Lowest level of an octomino with attractive walls

· A B C
D E F ·
G H · ·

In the union of these 8 unit squares, a particle has the energy ∫|∇ψ|² + ∮αψ², so that ∂ψ/∂n + αψ = 0 on the boundary. Here α = −1.5 on every wall. Bound the lowest eigenvalue λ, in the continuum. Which shared edges matter most to the lower bound?

Bounds are rounded outwards (lower ones down, upper ones up). Gaps and losses come from the printed bounds.

A constant ψ gives λ ≤ (−1.5×14)/8 = −21/8. Along a straight run of squares, the energy per unit probability is at least the lowest level of an interval with the same length and end coefficients.

direction | runs | length | α at the ends | level ≥
along x | ABC, DEF | 3 | −1.5, −1.5 | −2.344
along x | GH | 2 | −1.5, −1.5 | −2.631
along y | AEH | 3 | −1.5, −1.5 | −2.344
along y | BF, DG | 2 | −1.5, −1.5 | −2.631
along y | C | 1 | −1.5, −1.5 | −3.922

No square's two runs are cheaper than C's, so slicing gives λ ≥ −6.266.

From above, try a piecewise bilinear ψ with these corner values:

 ·  1  1  4 17
 0  0  0  2 17
 0  0  0  2  ·
 0  0  0  ·  ·

Summed over A to H, ∫|∇ψ|² = (6 + 52 + 1186 + 0 + 0 + 24 + 0 + 0)/6 = 634/3 and ∫ψ² = (12 + 136 + 4192 + 0 + 0 + 48 + 0 + 0)/36 = 1097/9. The integral of ψ² is 536 where α = −1.5. So λ ≤ −5334/1097 ≤ −4.862.

Hersch's method gives each shared edge its own number p, and adds p∫ψ² over that edge to the energy on one side and −p∫ψ² on the other, which changes nothing in total. Each square then separates into intervals with these Robin coefficients at their ends (α at walls), and λ is at least the lowest square's level. The table gives each interval's two coefficients and its ground state, with rounded constants and coordinates measured within the square, and adds up the exact levels, each rounded down.

square | x ends: ground state | y ends: ground state | level ≥
A | (−1.5, −1.4): cosh(1.94(1−x) − 0.91) | (1.5, −1.5): exp(1.5y) | −3.763 − 2.250 = −6.013
B | (1.4, −1.9): cosh(1.91x + 0.93) | (1.5, −1.5): exp(1.5y) | −3.660 − 2.250 = −5.910
C | (1.9, −1.5): sinh(1.48x + 1.0) | (−1.5, −1.5): cosh(1.98y − 0.99) | −2.194 − 3.922 = −6.116
D | (−1.5, −1.3): cosh(1.90(1−x) − 0.84) | (0.6, −1.5): cosh(1.56y + 0.41) | −3.620 − 2.434 = −6.054
E | (1.3, −1.9): cosh(1.92x + 0.83) | (1.3, −1.5): cosh(1.51y + 1.3) | −3.671 − 2.284 = −5.955
F | (1.9, −1.5): sinh(1.48x + 1.0) | (−1.5, −1.5): cosh(1.98y − 0.99) | −2.194 − 3.922 = −6.116
G | (−1.5, −0.8): cosh(1.76(1−x) − 0.49) | (−1.5, −0.6): cosh(1.72(1−y) − 0.37) | −3.092 − 2.945 = −6.037
H | (0.8, −1.5): cosh(1.54x + 0.57) | (−1.5, −1.3): cosh(1.90(1−y) − 0.84) | −2.385 − 3.620 = −6.005

Hence λ ≥ −6.116, set by C and F. Subdividing tightens this. Each row below uses the optimal p on its grid for the lower bound, and Rayleigh–Ritz with piecewise biquadratic functions for the upper one. Graded parts grow as 1:3:5:… from both ends.

parts per side | numbers p | functions | lower | upper | gap/(−upper) | time
1 | 9 | 47 | −6.109 | −6.048 | 1.0% | 5 ms
2 equal | 50 | 157 | −6.087 | −6.068 | 0.31% | 10 ms
4 graded | 228 | 569 | −6.0778 | −6.0732 | 0.076% | 20 ms
8 graded | 968 | 2161 | −6.0752 | −6.0740 | 0.020% | 70 ms
16 graded | 3984 | 8417 | −6.07441 | −6.07411 | 0.0049% | 0.3 s

The undivided squares give −6.109 with optimal p. Here one edge at a time is held at p = 0, a plain Neumann cut, and the others are re-optimized.

edge | size of its best p | λ ≥ | loss
B–C | 1.95 | −6.553 | 0.444
B–F | 1.50 | −6.121 | 0.012
A–B | 1.46 | −6.116 | 0.007
E–F | 1.93 | −6.110 | 0.001
A–E | 1.52 | −6.109 | <0.001
E–H | 1.38 | −6.109 | <0.001
D–E | 1.35 | −6.109 | <0.001
G–H | 0.86 | −6.109 | <0.001
D–G | 0.63 | −6.109 | <0.001